Ground-state phase diagram of the Ising model on the ruby lattice

The infinite ruby lattice has sites (−1,−1), (2,−1), (1,1), (3,1), (−1,2), (1,3), repeated with periods (5,0) and (0,5), with metric R² = x² + xy + y². Each site has a spin σ = ±1, and H = Σ J σᵢσⱼ + Σ Y σᵢσⱼσₖσₗ, counting each pair once, with couplings labelled by symmetry class. Y acts on every image of the 4-site cluster (2,−1), (1,1), (3,1), (1,3) (2 per site).

class | R² | example | pairs per site
1 | 3 | (2,−1) to (1,1) | 1
2 | 4 | (1,1) to (3,1) | 1
4 | 9 | (−2,1) to (1,1) | 1

Bound the ground-state energy per site, E₀, for all real J₁, J₂, J₄ and Y.

With spatial averages C = ⟨σᵢσⱼ⟩ and U = ⟨σᵢσⱼσₖσₗ⟩, the energy per site is E = J₁C₁ + J₂C₂ + J₄C₄ + 2YU. An inequality that holds in every state of a small cluster can be averaged over all the cluster's symmetry images. That makes it a linear constraint on these moments in any configuration, periodic or not. Below, a, b, c, … are the values on a cluster's sites, in order, and brackets give the classes of their pairs.

On the triangle a (−2,1), b (1,1), c (−1,2) [ac, bc in class 1; ab in 4], ⟨(a+b−c)²⟩ = 3 − 4C₁ + 2C₄ ≥ 1, as the sum is odd, so L₁ = 1 − 2C₁ + C₄ ≥ 0.
On the equilateral triangle a (1,−2), b (−2,1), c (1,1) [all pairs in class 4], (a+b+c)² ≥ 1 gives L₂ = 1 + 3C₄ ≥ 0.
On (1,1), (3,1), (1,3) [all pairs in class 2], (a+b+c)² ≥ 1 gives L₃ = 1 + 3C₂ ≥ 0.
On the sites of L₁, (a+b+c)² ≥ 1 gives L₄ = 1 + 2C₁ + C₄ ≥ 0.
On a (2,−1), b (1,1), c (3,1), d (1,3), add these lines, whose means follow the arrows:
  −ab → −C₁
  −cd → −C₂
  abcd → U
Over 2⁴ states the least sum is −1, so L₅ = 1 − C₁ − C₂ + U ≥ 0.
On the sites of L₅, add:
  −ab → −C₁
  cd → C₂
  −abcd → −U
Over 2⁴ states the least sum is −1, so L₆ = 1 − C₁ + C₂ − U ≥ 0.
On the sites of L₅, add:
  ab → C₁
  −cd → −C₂
  −abcd → −U
Over 2⁴ states the least sum is −1, so L₇ = 1 + C₁ − C₂ − U ≥ 0.
On the sites of L₅, add:
  ab → C₁
  cd → C₂
  abcd → U
Over 2⁴ states the least sum is −1, so L₈ = 1 + C₁ + C₂ + U ≥ 0.
On a (2,−1), b (1,1), c (3,1), d (−1,2), e (1,3), add:
  ad → C₄
  −(abce + bcde) → −2U
Over 2⁵ states the least sum is −1, so L₉ = 1 + C₄ − 2U ≥ 0.
On the sites of L₉, add:
  ad → C₄
  abce + bcde → 2U
Over 2⁵ states the least sum is −1, so L₁₀ = 1 + C₄ + 2U ≥ 0.
On a (2,−1), b (4,−1), c (1,1), d (3,1), e (1,3), add:
  ab → C₂
  −(acde + bcde) → −2U
Over 2⁵ states the least sum is −1, so L₁₁ = 1 + C₂ − 2U ≥ 0.
On the sites of L₁₁, add:
  ab → C₂
  acde + bcde → 2U
Over 2⁵ states the least sum is −1, so L₁₂ = 1 + C₂ + 2U ≥ 0.

These, with the obvious 1 − C₄ ≥ 0, enclose a polytope with 16 vertices. As E is linear, its least value at a vertex bounds E₀ from below.

vertex | k with Lₖ = 0 | C₁ | C₂ | C₄ | U | E
I | 1, 5, 6, 7, 9, 11 | 1 | 1 | 1 | 1 | J₁ + J₂ + J₄ + 2Y
II | 1, 2, 3, 6, 9, 11 | 1/3 | −1/3 | −1/3 | 1/3 | (J₁ − J₂ − J₄ + 2Y)/3
III | 1, 2, 3, 10, 12 | 1/3 | −1/3 | −1/3 | −1/3 | (J₁ − J₂ − J₄ − 2Y)/3
IV | 2, 3, 4, 9, 11 | −1/3 | −1/3 | −1/3 | 1/3 | (2Y − J₁ − J₂ − J₄)/3
V | 2, 3, 4, 8, 10, 12 | −1/3 | −1/3 | −1/3 | −1/3 | (−J₁ − J₂ − J₄ − 2Y)/3
VI | 4, 5, 7, 8, 10, 12 | −1 | 1 | 1 | −1 | J₂ + J₄ − J₁ − 2Y
VII | 1, 3, 5, 6, 12 | 1 | −1/3 | 1 | −1/3 | (3J₁ − J₂ + 3J₄ − 2Y)/3
VIII | 1, 2, 5, 7, 9 | 1/3 | 1 | −1/3 | 1/3 | (J₁ + 3J₂ − J₄ + 2Y)/3
IX | 1, 2, 5, 10 | 1/3 | 1/3 | −1/3 | −1/3 | (J₁ + J₂ − J₄ − 2Y)/3
X | 2, 4, 5, 7, 10 | −1/3 | 1 | −1/3 | −1/3 | (3J₂ − J₁ − J₄ − 2Y)/3
XI | 2, 4, 7, 9 | −1/3 | 1/3 | −1/3 | 1/3 | (J₂ + 2Y − J₁ − J₄)/3
XII | 3, 4, 7, 8, 11 | −1 | −1/3 | 1 | 1/3 | (3J₄ + 2Y − 3J₁ − J₂)/3
XIII | 3, 6, 11 | 1/3 | −1/3 | 1 | 1/3 | (J₁ − J₂ + 3J₄ + 2Y)/3
XIV | 3, 8, 12 | −1/3 | −1/3 | 1 | −1/3 | (3J₄ − J₁ − J₂ − 2Y)/3
XV | 1, 5, 10, 12 | 1/2 | 0 | 0 | −1/2 | (J₁ − 2Y)/2
XVI | 4, 7, 9, 11 | −1/2 | 0 | 0 | 1/2 | (2Y − J₁)/2

Periodic structures realize these:
I: σ = +1 everywhere.
II: σ = −1 only where x ≡ 3, 4 mod 5 (6-site cell).
III: σ = +1 only where 2x − y ≡ 1 mod 5 (6-site cell).
IV: σ = −1 only at (2,−1), (3,1), (1,3), with periods (5,0), (0,5) (6-site cell).
V: σ = +1 only where y ≡ 2, 3 mod 5 (6-site cell).
VI: σ = −1 only where x ≡ 2, 4 mod 5 (6-site cell).
VII: σ = −1 only where y ≡ 1, 2, 8, 9 mod 10 (12-site cell).
VIII: σ = −1 only where y ≡ 1, 2, 3, 4 mod 10 (12-site cell).
IX: σ = −1 only where 2x + 5y ≡ 1, 2, 3, 6 mod 10 (12-site cell).
X: σ = −1 only where y ≡ 0 mod 2 (12-site cell).
XI: σ = +1 only where 4x + y ≡ 2, 8 mod 10 (12-site cell).
XII: σ = −1 only where y ≡ 1, 4, 7, 8 mod 10 (12-site cell).
XIII: σ = −1 only where 4x − y ≡ 1, 2, 8, 11, 13, 14 mod 15 (18-site cell).
XIV: σ = +1 only where 4x − y ≡ 1, 2, 13, 14 mod 15 (18-site cell).
XV: σ = −1 only at (−1,−3), (2,−1), (1,1), (6,3), (4,4), (−2,6), with periods (10,0), (0,10) (24-site cell).
XVI: σ = −1 only at (4,−3), (−3,−1), (−1,−1), (4,−1), (1,1), (−1,2), (4,2), (6,3), (−3,4), (−1,4), (2,4), (−2,6), with periods (10,0), (0,10) (24-site cell).

As all 16 are realized, the bound is always exact. A realized vertex is a ground state wherever no adjacent vertex (in brackets) is lower, for example:
XIV: J₄ ≤ 0 (V), 2J₂ ≥ J₁ + 2Y (VI), J₁ ≥ 0 (VII), 2Y ≥ J₁ (XII).
XV: 2Y ≥ J₁ + 2J₂ + 2J₄ (III), 2J₂ + 2J₄ ≥ 3J₁ + 2Y (VI), 3J₁ + 6J₄ + 2Y ≥ 2J₂ (VII), 2J₂ + 2Y ≥ J₁ + 2J₄ (IX).
XVI: 3J₁ + 2J₂ + 2J₄ + 2Y ≥ 0 (I), J₁ ≥ 2J₂ + 2J₄ + 2Y (IV), J₁ + 2J₂ ≥ 2J₄ + 2Y (XI), 6J₄ ≥ 3J₁ + 2J₂ + 2Y (XII).

The last table starts from the box in which each moment has its own range, and admits the Lₖ by cluster size. It counts the region's vertices and those that a structure realizes. The searches whose results were kept took 0.7 s.

inequalities | vertices | realized | relative volume
none | 16 | 2 | 9.97
up to 3 sites | 16 | 2 | 2.95
up to 4 sites | 14 | 8 | 1.35
up to 5 sites | 16 | 16 | 1.00